Stability against breakup of charges (+4, −1, −1, −1) of masses (10, 10, 10, 1) in a plane

Four point charges move in a continuous plane, with H = Σ pᵢ²/2mᵢ + Σᵢ<ⱼ qᵢqⱼ/rᵢⱼ and ħ = 1. Particles 1 to 4 have charges +4, −1, −1, −1 and masses 10, 10, 10, 1. E is the bottom of the spectrum, at zero total momentum, with identical particles symmetric in space. Labels such as 12 name groups of particles. Is there a bound state, and by how much?

All bounds are rounded outwards (lower ones down, upper ones up). Percentages come from the printed numbers and, except the first trial function's, are rounded down.

By the HVZ theorem the continuum starts at the lowest breakup into two fragments. A trial energy proves binding only against lower bounds on those. A fragment with no attraction counts as 0, and a pair with attraction −g/r and ν = 1/mᵢ + 1/mⱼ has −2g²/ν. Triples are bounded below by a verified local energy (Barta) or by their pairs. Upper bounds come from Gaussians or from their own breakups. Rounded outwards:
12, 13: g = 4, ν = 0.2, energy −160
14: g = 4, ν = 1.1, energy [−29.091, −29.090]
123: [−285.220, −284.516], at least 77% below its pair 12
124, 134: [−177.868, −177.396], at least 10% below its pair 12

The breakups, up to symmetry, are:
fragments | their charges | energy
123 + 4 | +2, −1 | [−285.220, −284.516]
124 + 3 | +2, −1 | [−177.868, −177.396]
12 + 34 | +3, −2 | −160
14 + 23 | +3, −2 | [−29.091, −29.090]
234 + 1 | −3, +4 | 0
The lowest is 123 + 4. If the lowest breakup has oppositely charged fragments, their 1/r tail binds them. Here every breakup is of that type. So the system is bound whatever a trial function gives.

A first trial function is exp(−Σ aᵢⱼrᵢⱼ²), with a₁₂ = a₁₃ = 520, a₁₄ = 5.4 and the rest zero. Its kinetic energy is Σaν ≈ (2 × 520 × 0.2 + 5.4 × 1.1) ≈ 213.9. Each ⟨1/r⟩ is √(2π/Ω), where Ω is the pair's resistance in a network of conductances aᵢⱼ: Ω₁₂ = Ω₁₃ = 0.001923, Ω₁₄ = 0.1852, Ω₂₃ = 0.003846, Ω₂₄ = Ω₃₄ = 0.1871. The potential energy is −8 × 57.16 − 4 × 5.825 + 40.42 + 2 × 5.795 ≈ −428.6. The total, about −214.7, is 25% short of −285.220.

Sums of such Gaussians, symmetrized and with every aᵢⱼ locally optimized as a random search adds terms, under a growing cap on their widths, give in ball arithmetic the upper bounds U. Margins are relative, and rounded down.
Gaussians | U | margin below −285.220 | below −284.516 (no proof) | seconds
1 | −247.0 | −13.5% | −13.2% | 0.03
3 | −286.4 | 0.413% | 0.662% | 0.09
8 | −290.8 | 1.95% | 2.20% | 0.4
20 | −292.363 | 2.50% | 2.75% | 1.2
60 | −292.622 | 2.59% | 2.84% | 3.0
200 | −292.637 | 2.60% | 2.85% | 11

U first passes −285.220 with three Gaussians. The system is bound, by at least 7.41. A separate splitting of H into triples gives E ≥ −294.79, so the binding energy is at most 10.3.

In the last trial state (⟨1/r⟩ is rounded so as to raise the energy, and ⟨r⟩ is uncertified):
pairs | qᵢqⱼ | ⟨1/r⟩ | ⟨r⟩ | ⟨r⟩ of the pair alone
12, 13 | −4 | 77.008 | 0.0261 | 0.0250
14 | −4 | 8.1558 | 0.250 | 0.138
23 | +1 | 47.739 | 0.0349 | –
24, 34 | +1 | 7.8384 | 0.251 | –